Which occupied and virtual blocks of T1 and T2 matter: 5 electrons in 5 orbitals of H₃C···F···CH₂OH with F 1.74 Å from C2 and 1.74 Å from C6

The reacting complex H₃C···F···CH₂OH, with F 1.74 Å from C2 and 1.74 Å from C6, in a straight line. Bond lengths in Å: C2–H3 1.08. We keep 5 electrons in 5 localized ROHF/cc-pVDZ orbitals of the doublet, and freeze the other 30. Filled in the mean field: 1 = σ(F–C6), 2 = σ(C2–H3). Half filled: 3 = sp(C2) + sp(C6). Empty: 4 = σ*(C2–F–C6), 5 = σ*(C2–H3).

H = Σ h_pq E_pq + ½ Σ (pq|rs)(E_pq E_rs − δ_qr E_ps), where E_pq = a_p†a_q + b_p†b_q, and a and b annihilate up and down electrons. Our bounds are for this finite model, defined by these rounded integrals, with h_pq = h_qp, (pq|rs) = (qp|rs) = (rs|pq) and all others zero. Repulsion integrals under 6 were replaced by their mean field. All energies are in millihartree.
h11 = −2184, h22 = −2223, h33 = −1666, h44 = −1378, h55 = −1332, h12 = 46, h13 = 160, h14 = −207, h15 = 14, h23 = −69, h24 = −45, h25 = −143, h34 = −206, h35 = −32, h45 = −14
(11|11) = 675, (11|22) = 252, (11|33) = 369, (11|44) = 529, (11|55) = 251, (22|22) = 699, (22|33) = 386, (22|44) = 238, (22|55) = 632, (33|33) = 427, (33|44) = 353, (33|55) = 388, (44|44) = 511, (44|55) = 239, (55|55) = 626
(13|13) = 57, (14|14) = 155, (23|23) = 28, (24|24) = 7, (25|25) = 149, (34|34) = 121, (35|35) = 24, (45|45) = 7
(11|13) = 32, (11|14) = 170, (11|23) = 26, (11|24) = 12, (11|25) = 36, (11|34) = −16, (22|13) = −76, (22|15) = −11, (22|24) = 9, (22|34) = 121, (22|35) = 24, (22|45) = 9, (33|12) = −9, (33|13) = −50, (33|23) = 22, (33|24) = 12, (33|25) = 79, (33|34) = 77, (44|13) = 49, (44|14) = 55, (44|23) = 20, (44|24) = 6, (44|25) = 37, (44|34) = −61, (55|13) = −77, (55|15) = −7, (55|23) = −7, (55|34) = 123, (55|35) = 14
(12|13) = 6, (12|23) = −9, (12|25) = −7, (12|34) = −7, (13|14) = −10, (13|23) = −6, (13|24) = −6, (13|25) = −24, (13|34) = −75, (14|34) = 38, (15|35) = −8, (23|24) = 14, (23|25) = 18, (23|35) = 15, (23|45) = 9, (24|25) = 8, (24|34) = 8, (24|35) = 9, (25|34) = 38, (25|35) = −16, (35|45) = 12

We want the energy E of the lowest doublet to within 2, using only some blocks of the three-index conditions. A block takes each factor from one class of the mean field's orbitals: occupied (o), {1,2}; singly occupied (s), {3}; virtual (v), {4,5}. The variational 2-RDM (two-electron reduced density matrix) lower bound, or bootstrap, is a semidefinite program. Its unknowns are the one- and two-body moments (expectation values), and it minimizes ⟨H⟩ under conditions that the true state meets. The moments that it finds, the minimizer, need not be those of any state. They can be taken real, and averaged over spin rotations. For an open shell, averaging over rotations makes the program smaller but the bound weaker. We start with the sum rules ⟨N⟩ = 5, ⟨E_pq N⟩ = 5⟨E_pq⟩ and ⟨S²⟩ = ¾, and with ⟨O†O⟩ ≥ 0 for every O that removes two electrons (the P condition), adds two (Q) or moves one (G). At each step we try further conditions, shortlist them, and from that list keep the cheapest that meets the target, or else the cheapest that gains at least two thirds as much as the best. A new block can be a matrix of its own, or share one with other blocks, which adds the entries between them. If it joins the last matrix that we kept, we count only the rise in cost.

For orbital 1, say, α1 = a1†a1, β1 = b1†b1, α1′ = 1 − α1, n1 = E11, m1 = 2 − n1, q1 = n1 − 1, and s1 and d1 project on single and double occupation. A configuration lists the number of electrons in each orbital. The upper bound comes from a truncated configuration-interaction (CI) trial state, here CI in the configurations 22100, 12110, 02120, 20102, 22010, 12020, 21011, 12200, 21101, 10112, 20201 and 11201, at −6726.95. Its main configurations, with their weights rounded down, are 22100 93.4%, 12110 3.1%, 02120 1.6%, 20102 0.66%, 22010 0.60%, 12020 0.12%. We build several such states with the help of full CI, which is affordable here, and pick one with a small error. Full CI also guides the search, by showing how much is left to gain. Numbers are computed in floating point unless they are called proved. Proved bounds are rounded outwards. Unproved energies and gains can be off by 1 in their last digit, as we round them so that they add up. Working uses the printed numbers, an expectation value given without working uses the unrounded moments, and a 0 may be a small number rounded.

Step 1. P, Q and G give −6734.43, which leaves a gap of 7.48. We show a few of the moments, rounded, in units of 10⁻⁴. We mostly pick ones that differ a lot from the trial state's, or that a test below depends on.
moment | meaning | trial state | minimizer
d4 | σ*(C2–F–C6) doubly occupied | 181 | 303
m1m2 | holes in σ(F–C6) times holes in σ(C2–H3) | 6 | 200
m2n4 | holes in σ(C2–H3) times electrons in σ*(C2–F–C6) | 15 | 229
m2n5 | holes in σ(C2–H3) times electrons in σ*(C2–H3) | 297 | 400
n4n5 | electrons in σ*(C2–F–C6) times electrons in σ*(C2–H3) | 15 | 167
E41² | a pair from σ(F–C6) to σ*(C2–F–C6) | −2510 | −3004
E52² | a pair from σ(C2–H3) to σ*(C2–H3) | −1634 | −1785
Against the trial state, the minimizer changes the terms of H that move no electrons by +10.9. Among the others, it saves most on moving a pair from σ(F–C6) to σ*(C2–F–C6) (−7.7).

To find the numbered tests, we scan thousands of simple three-index inequalities at the minimizer, and pick a few that it breaks, favouring short ones with a large estimated gain.

Erdahl's T1 condition is ⟨O†O + OO†⟩ ≥ 0 for any sum O of products of three annihilators. The three-body terms cancel.
(1) This tests the amplitude for moving two electrons from σ(C2–H3) and orbital 3 to σ*(C2–F–C6) and σ*(C2–H3) with the T1 operators u = a2b4a5, v = a2b3a5 and w = a2b2a3, writing (u,v) for ⟨u†v + vu†⟩.
(u,u) = ⟨α2β4α5 + α2′β4′α5′⟩ = ⟨α2′ − α2′β4 − α2′α5 + β4α5⟩ = 107 − 62 − 101 + 40 = −16, which is already impossible
(v,v) = ⟨α2β3α5 + α2′β3′α5′⟩ = ⟨α2′ − α2′β3 − α2′α5 + β3α5⟩ = 107 − 48 − 101 + 39 = −3, which is already impossible
(w,w) = ⟨α2β2α3 + α2′β2′α3′⟩ = ⟨α3 + α2′β2′ − α2′α3 − β2′α3⟩ = 4961 + 101 − 53 − 48 = 4961
(u,v) = ⟨−b4†b3α2′ + b4†b3α5⟩ = −14 + 12 = −2
(u,w) = ⟨a5†b4†b2a3⟩ = −162
(v,w) = ⟨a5†b3†b2a3⟩ = −219
For O = 16u + 11v + w, (O,O) = 256(−16) + 121(−3) + 4961 + 352(−2) + 32(−162) + 22(−219) = −10204, which is impossible. The trial state gives 3040.

T2 is like T1, but for products of a creator followed by two annihilators.
(2) This tests the amplitude for moving a pair from σ(F–C6) to σ(C2–H3) with the T2 operators u = a1†a2a5 and v = b2†b1a5.
(u,u) = ⟨α1′α2α5 + α1α2′α5′⟩ = ⟨α2′ − α1′α2′ + α1′α5 − α2′α5⟩ = 107 − 54 + 28 − 101 = −20, which is already impossible
(v,v) = ⟨β1β2′α5 + β1′β2α5′⟩ = ⟨β1′ − β1′β2′ − β1′α5 + β2′α5⟩ = 374 − 54 − 41 + 99 = 378
(u,v) = ⟨a2†b2†b1a1⟩ = 25
For O = 13u − v, (O,O) = 169(−20) + 378 − 26(25) = −3652, which is impossible. The trial state gives 929.

A condition's cost is its number of Lagrange multipliers: one for an equation or inequality, and r(r + 1)/2 for each spin block with r rows, which makes 1000 for P, Q and G. Its least eigenvalue is that of its matrix at the current minimizer, in the moments' units, with a row for each distinct product of operators. Its gain is the rise in the bound when we add it and solve again.
condition | cost | least eigenvalue | gain
T1 on ooo | 3 | 9485 | 0.00
T1 on oos | 11 | 4709 | 0.00
T1 on oov | 39 | −8.1 | 0.03
T1 on oss | 3 | 10 | 0.00
T1 on osv | 46 | −20 | 0.24
T1 on ovv | 39 | −25 | 0.23
T1 on ssv | 3 | 57 | 0.00
T1 on svv | 11 | 4751 | 0.00
T1 on vvv | 3 | 9447 | 0.00
T2 on o†oo | 39 | −10 | 0.00
T2 on o†os | 46 | −2.2 | 0.00
T2 on o†ov | 172 | −36 | 0.39
T2 on o†ss | 3 | 94 | 0.00
T2 on o†sv | 46 | 4754 | 0.00
T2 on o†vv | 39 | 9468 | 0.00
T2 on s†oo | 11 | 4788 | 0.00
T2 on s†os | 13 | 4817 | 0.00
T2 on s†ov | 46 | −11 | 0.02
T2 on s†ss | 1 | 4961 | 0.00
T2 on s†sv | 13 | 4888 | 0.00
T2 on s†vv | 11 | 4740 | 0.00
T2 on v†oo | 39 | 9458 | 0.00
T2 on v†os | 46 | 4679 | 0.00
T2 on v†ov | 172 | −26 | 0.09
T2 on v†ss | 3 | 44 | 0.00
T2 on v†sv | 46 | −19 | 0.03
T2 on v†vv | 39 | −1.4 | 0.00
We keep T2 on o†ov, and the gap falls to 7.09.

Step 2.
moment | meaning | trial state | minimizer
d5 | σ*(C2–H3) doubly occupied | 69 | 97
m1m2 | holes in σ(F–C6) times holes in σ(C2–H3) | 6 | 188
m2n4 | holes in σ(C2–H3) times electrons in σ*(C2–F–C6) | 15 | 220
m2n5 | holes in σ(C2–H3) times electrons in σ*(C2–H3) | 297 | 398
E41² | a pair from σ(F–C6) to σ*(C2–F–C6) | −2510 | −2989

(3) This tests the amplitude for moving a pair from σ(C2–H3) to orbital 3 with the T1 operators u = a2b2a5 and v = a3b3a5.
(u,u) = ⟨α2β2α5 + α2′β2′α5′⟩ = ⟨α5 + α2′β2′ − α2′α5 − β2′α5⟩ = 101 + 100 − 101 − 98 = 2
(v,v) = ⟨α3β3α5 + α3′β3′α5′⟩ = ⟨1 − α3 − β3 − α5 + α3β3 + α3α5 + β3α5⟩ = 10000 − 4960 − 4960 − 101 + 20 + 50 + 38 = 87
(u,v) = ⟨a3†b3†b2a2⟩ = −33
For O = 4u + v, (O,O) = 16(2) + 87 + 8(−33) = −145, which is impossible. The trial state gives 94.

(4) This tests the amplitude for moving an electron from σ(C2–H3) to σ*(C2–H3) with the T2 operators u = b5†b3a5, v = b5†b1a5 and w = a2†a3a5.
(u,u) = ⟨β3α5β5′ + β3′α5′β5⟩ = ⟨β5 + β3α5 − β3β5 − α5β5⟩ = 101 + 38 − 50 − 97 = −8, which is already impossible
(v,v) = ⟨β1α5β5′ + β1′α5′β5⟩ = ⟨α5 − β1′α5 + β1′β5 − α5β5⟩ = 101 − 43 + 43 − 97 = 4
(w,w) = ⟨α2′α3α5 + α2α3′α5′⟩ = ⟨1 − α2′ − α3 − α5 + α2′α3 + α2′α5 + α3α5⟩ = 10000 − 106 − 4960 − 101 + 52 + 101 + 50 = 5036
(u,v) = ⟨b3†b1α5 − b3†b1β5⟩ = 8 − 0 = 8
(u,w) = ⟨a3†b5†b3a2⟩ = −210
(v,w) = ⟨a3†b5†b1a2⟩ = −13
For O = 20u − 6v + w, (O,O) = 400(−8) + 36(4) + 5036 − 240(8) + 40(−210) − 12(−13) = −8184, which is impossible. The trial state gives 5552.

From here on we list a block on its own only if its least eigenvalue is negative, and among the six lowest for single blocks. We try only a few shared matrices: up to five that add a block to the last matrix that we kept and, from step 3, up to two that pair new blocks of the other type, T1 or T2. Where there are more to choose from, we compare their least eigenvalues, and favour low ones. We solve with 31 conditions, and list 11.
condition | cost | least eigenvalue | gain
T1 on osv | 46 | −17 | 0.07
T1 on ovv | 39 | −18 | 0.05
T2 on s†ov | 46 | −14 | 0.03
T2 on v†ov | 172 | −13 | 0.05
T2 on v†sv | 46 | −20 | 0.04
T2 on v†vv | 39 | −19 | 0.03
T2 on o†ov and o†os in one matrix | 206 | −26 | 0.12
T2 on o†ov and s†ov in one matrix | 206 | −30 | 0.23
T2 on o†ov and v†ov in one matrix | 492 | −16 | 0.20
T2 on o†ov and v†sv in one matrix | 206 | −29 | 0.11
T2 on o†ov and v†vv in one matrix | 183 | −22 | 0.07
We keep T2 on o†ov and s†ov in one matrix, and the gap falls to 6.86.

Step 3.
moment | meaning | trial state | minimizer
d5 | σ*(C2–H3) doubly occupied | 69 | 96
m1m2 | holes in σ(F–C6) times holes in σ(C2–H3) | 6 | 188
m1n4 | holes in σ(F–C6) times electrons in σ*(C2–F–C6) | 1017 | 1259
m2n4 | holes in σ(C2–H3) times electrons in σ*(C2–F–C6) | 15 | 209
E41² | a pair from σ(F–C6) to σ*(C2–F–C6) | −2510 | −2989

(5) This tests the amplitude for moving two electrons from σ(F–C6) and orbital 3 to σ(C2–H3) and σ*(C2–H3) with the T1 operators u = a1a3b4, v = a2b4a5 and w = a1b1a4.
(u,u) = ⟨α1α3β4 + α1′α3′β4′⟩ = ⟨α1′ − α1′α3 − α1′β4 + α3β4⟩ = 373 − 240 − 325 + 196 = 4
(v,v) = ⟨α2β4α5 + α2′β4′α5′⟩ = ⟨α2′ − α2′β4 − α2′α5 + β4α5⟩ = 107 − 53 − 98 + 41 = −3, which is already impossible
(w,w) = ⟨α1β1α4 + α1′β1′α4′⟩ = ⟨α4 + α1′β1′ − α1′α4 − β1′α4⟩ = 416 + 244 − 304 − 325 = 31
(u,v) = ⟨−a2†a5†a3a1⟩ = −15
(u,w) = ⟨−a3†b4†b1a4⟩ = 20
(v,w) = 0
For O = 2u + 2v − w, (O,O) = 4(4) + 4(−3) + 31 + 8(−15) − 4(20) − 4(0) = −165, which is impossible. The trial state gives 54.

(6) This tests the amplitude for moving an electron from σ(C2–H3) to σ*(C2–H3) with the T2 operators u = b5†a2a5 and v = b3†a3a5.
(u,u) = ⟨α2α5β5′ + α2′α5′β5⟩ = ⟨α5 − α2′α5 + α2′β5 − α5β5⟩ = 99 − 98 + 96 − 96 = 1
(v,v) = ⟨α3β3′α5 + α3′β3α5′⟩ = ⟨β3 − α3β3 + α3α5 − β3α5⟩ = 4965 − 28 + 45 − 44 = 4938
(u,v) = ⟨−a3†b5†b3a2⟩ = 226
For O = 20u − v, (O,O) = 400(1) + 4938 − 40(226) = −3702, which is impossible. The trial state gives 3092.

We solve with 32 conditions, and list 12.
condition | cost | least eigenvalue | gain
T1 on oov | 39 | −0.73 | 0.00
T1 on osv | 46 | −5.8 | 0.04
T1 on ovv | 39 | −16 | 0.04
T2 on v†ov | 172 | −12 | 0.07
T2 on v†vv | 39 | −17 | 0.02
T2 on o†ov, s†ov and o†oo in one matrix | 255 | −19 | 0.12
T2 on o†ov, s†ov and o†os in one matrix | 286 | −24 | 0.18
T2 on o†ov, s†ov and v†ov in one matrix | 652 | −25 | 0.36
T2 on o†ov, s†ov and v†sv in one matrix | 286 | −22 | 0.13
T2 on o†ov, s†ov and v†vv in one matrix | 255 | −21 | 0.11
T1 on osv and ovv in one matrix | 157 | −32 | 0.49
T1 on oos and ovv in one matrix | 84 | −26 | 0.14
We keep T1 on osv and ovv in one matrix, and the gap falls to 6.37.

Step 4.
moment | meaning | trial state | minimizer
m1m2 | holes in σ(F–C6) times holes in σ(C2–H3) | 6 | 127
m2n4 | holes in σ(C2–H3) times electrons in σ*(C2–F–C6) | 15 | 158
m2n5 | holes in σ(C2–H3) times electrons in σ*(C2–H3) | 297 | 380
E32² | a pair from σ(C2–H3) to orbital 3 | 0 | −53
E41² | a pair from σ(F–C6) to σ*(C2–F–C6) | −2510 | −2931
Against the trial state, the minimizer changes the terms of H that move no electrons by +8.8. Among the others, it saves most on moving a pair from σ(F–C6) to σ*(C2–F–C6) (−6.5).

(7) This tests the amplitude for moving a pair from σ(C2–H3) to orbital 3 with the T1 operators u = a2b2a5, v = a3b3a5 and w = a1b1a5.
(u,u) = ⟨α2β2α5 + α2′β2′α5′⟩ = ⟨α5 + α2′β2′ − α2′α5 − β2′α5⟩ = 98 + 93 − 97 − 93 = 1
(v,v) = ⟨α3β3α5 + α3′β3′α5′⟩ = ⟨1 − α3 − β3 − α5 + α3β3 + α3α5 + β3α5⟩ = 10000 − 4966 − 4966 − 98 + 17 + 44 + 44 = 75
(w,w) = ⟨α1β1α5 + α1′β1′α5′⟩ = ⟨α5 + α1′β1′ − α1′α5 − β1′α5⟩ = 98 + 241 − 30 − 29 = 280
(u,v) = ⟨a3†b3†b2a2⟩ = −27
(u,w) = ⟨a2†b2†b1a1⟩ = 24
(v,w) = ⟨a3†b3†b1a1⟩ = −7
For O = 11u + 3v − w, (O,O) = 121(1) + 9(75) + 280 + 66(−27) − 22(24) − 6(−7) = −1192, which is impossible. The trial state gives 1069.

We solve with 30 conditions, and list 9.
condition | cost | least eigenvalue | gain
T1 on oov | 39 | −3.4 | 0.02
T2 on v†ov | 172 | −1.0 | 0.01
T1 on osv, ovv and oos in one matrix | 81 | −27 | 1.03
T1 on osv, ovv and oov in one matrix | 179 | −19 | 0.74
T1 on osv, ovv and oss in one matrix | 35 | −10 | 0.10
T1 on osv, ovv and ssv in one matrix | 35 | −12 | 0.09
T1 on osv, ovv and svv in one matrix | 81 | −14 | 0.32
T2 on v†os and v†vv in one matrix | 157 | −11 | 0.05
T2 on v†os and v†sv in one matrix | 172 | −11 | 0.09
We keep T1 on osv, ovv and oos in one matrix, and the gap falls to 5.34.

Step 5.
moment | meaning | trial state | minimizer
m2n4 | holes in σ(C2–H3) times electrons in σ*(C2–F–C6) | 15 | 142
m2n5 | holes in σ(C2–H3) times electrons in σ*(C2–H3) | 297 | 360
n4n5 | electrons in σ*(C2–F–C6) times electrons in σ*(C2–H3) | 15 | 114
E32² | a pair from σ(C2–H3) to orbital 3 | 0 | −45
E41² | a pair from σ(F–C6) to σ*(C2–F–C6) | −2510 | −2843

(8) This tests the amplitude for moving a pair from σ(C2–H3) to orbital 3 with the T1 operators u = a2b2a5, v = a1b2a5 and w = a3b3a5.
(u,u) = ⟨α2β2α5 + α2′β2′α5′⟩ = ⟨α5 + α2′β2′ − α2′α5 − β2′α5⟩ = 93 + 86 − 92 − 88 = −1, which is already impossible
(v,v) = ⟨α1β2α5 + α1′β2′α5′⟩ = ⟨α5 + α1′β2′ − α1′α5 − β2′α5⟩ = 93 + 18 − 14 − 88 = 9
(w,w) = ⟨α3β3α5 + α3′β3′α5′⟩ = ⟨1 − α3 − β3 − α5 + α3β3 + α3α5 + β3α5⟩ = 10000 − 4971 − 4971 − 93 + 23 + 34 + 36 = 58
(u,v) = ⟨−a2†a1β2′ + a2†a1α5⟩ = −0 + (−4) = −4
(u,w) = ⟨a3†b3†b2a2⟩ = −22
(v,w) = ⟨a3†b3†b2a1⟩ = 0
For O = 4u + v + w, (O,O) = 16(−1) + 9 + 58 + 8(−4) + 8(−22) + 2(0) = −157, which is impossible. The trial state gives 95.

We solve with 29 conditions, and list 10.
condition | cost | least eigenvalue | gain
T1 on oov | 39 | −5.5 | 0.04
T2 on v†ov | 172 | −0.33 | 0.00
T2 on v†vv | 39 | −0.14 | 0.00
T1 on osv, ovv, oos and ooo in one matrix | 43 | −5.3 | 0.05
T1 on osv, ovv, oos and oov in one matrix | 213 | −18 | 0.69
T1 on osv, ovv, oos and oss in one matrix | 43 | −10 | 0.14
T1 on osv, ovv, oos and ssv in one matrix | 43 | −24 | 0.48
T1 on osv, ovv, oos and svv in one matrix | 98 | −51 | 1.52
T2 on s†sv and v†ov in one matrix | 265 | −5.2 | 0.08
T2 on v†sv and v†vv in one matrix | 157 | −4.2 | 0.02
We keep T1 on osv, ovv, oos and svv in one matrix, and the gap falls to 3.82.

Step 6. The unit is now 10⁻⁵.
moment | meaning | trial state | minimizer
m2n4 | holes in σ(C2–H3) times electrons in σ*(C2–F–C6) | 146 | 1828
m2n5 | holes in σ(C2–H3) times electrons in σ*(C2–H3) | 2970 | 3638
n4n5 | electrons in σ*(C2–F–C6) times electrons in σ*(C2–H3) | 146 | 1678
E41² | a pair from σ(F–C6) to σ*(C2–F–C6) | −25102 | −26512
E12E32 | electrons from σ(C2–H3) to σ(F–C6) and from σ(C2–H3) to orbital 3 | 0 | −688

(9) This tests the amplitude for moving two electrons from σ(C2–H3) to σ(F–C6) and orbital 3 with the T1 operators u = a2b2a5 and v = b1a3a5.
(u,u) = ⟨α2β2α5 + α2′β2′α5′⟩ = ⟨α5 + α2′β2′ − α2′α5 − β2′α5⟩ = 944 + 863 − 936 − 883 = −12, which is already impossible
(v,v) = ⟨β1α3α5 + β1′α3′α5′⟩ = ⟨β1′ − β1′α3 − β1′α5 + α3α5⟩ = 3480 − 995 − 396 + 402 = 2491
(u,v) = ⟨−a3†b1†b2a2⟩ = 344
For O = 9u − v, (O,O) = 81(−12) + 2491 − 18(344) = −4673, which is impossible. The trial state gives 3456.

We solve with 28 conditions, and list 10.
condition | cost | least eigenvalue | gain
T1 on oov | 39 | −147 | 0.10
T2 on v†ov | 172 | −80 | 0.02
T2 on v†vv | 39 | −7.6 | 0.00
T1 on osv, ovv, oos, svv and ooo in one matrix | 51 | −107 | 0.12
T1 on osv, ovv, oos, svv and oov in one matrix | 247 | −291 | 0.97
T1 on osv, ovv, oos, svv and oss in one matrix | 51 | −136 | 0.10
T1 on osv, ovv, oos, svv and ssv in one matrix | 51 | −344 | 0.48
T1 on osv, ovv, oos, svv and vvv in one matrix | 51 | −77 | 0.20
T2 on o†sv and v†ov in one matrix | 378 | −100 | 0.03
T2 on o†oo and v†ov in one matrix | 355 | −98 | 0.03
The last addition has raised the gain of T1 on oov from 0.04 to 0.10. We keep T1 on osv, ovv, oos, svv and oov in one matrix, and the gap falls to 2.85.

Step 7. The unit is now 10⁻⁴.
moment | meaning | trial state | minimizer
s3 | orbital 3 singly occupied | 9907 | 9914
m1m2 | holes in σ(F–C6) times holes in σ(C2–H3) | 6 | 89
m1q3 | holes in σ(F–C6) times excess electrons in orbital 3 | −5 | 1
m2n4 | holes in σ(C2–H3) times electrons in σ*(C2–F–C6) | 15 | 127
E52E43 | electrons from σ(C2–H3) to σ*(C2–H3) and from orbital 3 to σ*(C2–F–C6) | −407 | −539
Against the trial state, the minimizer changes the terms of H that move no electrons by +4.57. Among the others, it saves most on moving two electrons from σ(C2–H3) and orbital 3 to σ*(C2–F–C6) and σ*(C2–H3) (−1.24), then a pair from σ(C2–H3) to σ*(C2–H3) (−1.18), then a pair from σ(F–C6) to σ*(C2–F–C6) (−1.10).

(10) This tests the amplitude for moving an electron from σ(F–C6) to σ*(C2–F–C6) with the T1 operators u = a1a3b3, v = a3b3a4 and w = a1b1a4.
(u,u) = ⟨α1α3β3 + α1′α3′β3′⟩ = ⟨α1′ − α1′α3 − α1′β3 + α3β3⟩ = 8
(v,v) = ⟨α3β3α4 + α3′β3′α4′⟩ = ⟨1 − α3 − β3 − α4 + α3β3 + α3α4 + β3α4⟩ = 37
(w,w) = ⟨α1β1α4 + α1′β1′α4′⟩ = ⟨α4 + α1′β1′ − α1′α4 − β1′α4⟩ = 38
(u,v) = ⟨−a4†a1 + a4†a1α3 + a4†a1β3⟩ = −17
(u,w) = ⟨−a4†b1†b3a3⟩ = −12
(v,w) = ⟨a3†b3†b1a1⟩ = 2
For O = 4u + 2v + w, (O,O) = 16(8) + 4(37) + 38 + 16(−17) + 8(−12) + 4(2) = −46, which is impossible. The trial state gives 86.

We solve with 26 conditions, and list 6.
condition | cost | least eigenvalue | gain
T1 on osv, ovv, oos, svv, oov and ooo in one matrix | 67 | −11 | 0.27
T1 on osv, ovv, oos, svv, oov and oss in one matrix | 67 | −13 | 0.26
T1 on osv, ovv, oos, svv, oov and ssv in one matrix | 67 | −21 | 0.40
T1 on osv, ovv, oos, svv, oov and vvv in one matrix | 67 | −6.4 | 0.17
T2 on s†sv and v†ov in one matrix | 265 | 1.5 | 0.00
T2 on o†oo and v†ov in one matrix | 355 | 1.8 | 0.00
We keep T1 on osv, ovv, oos, svv, oov and ssv in one matrix, and the gap falls to 2.45.

We stop here, at our limit of seven steps.

T2′ extends T2 by letting each of its two squares add its own single annihilators, on any of the same orbitals, to O.
These seven additions cost 1028, and fall short of the target. Leaving out each matrix in turn would lose 0.00 and 4.41. For comparison, P, Q and G would leave 2.00 with all of T1 at a cost of 875, or 1.47 with all of T2′ at a cost of 10455.

For the member of the multiplet with Sz = S, which S₊ annihilates, instead of the average over rotations, P, Q and G alone would cost 2795 and leave an energy gap of 2.49.

For the conditions that we kept, the Lagrange multipliers write H as a constant plus terms with nonnegative expectation values (a sum-of-squares certificate, too long to print). Rounding them and the trial state, checking in exact arithmetic and rounding the result outwards proves −6729.40 ≤ E ≤ −6726.94.
Evaluating the certificate in the trial state shows where the remaining gap is, rounded so as to add up: 0.37 in P, 0.29 in Q, 0.88 in G and 0.91 in T1 on osv, ovv, oos, svv, oov and ssv in one matrix. The other condition has under 0.01. Full CI gives −6728.32, so 1.37 of the gap is the trial state's own error.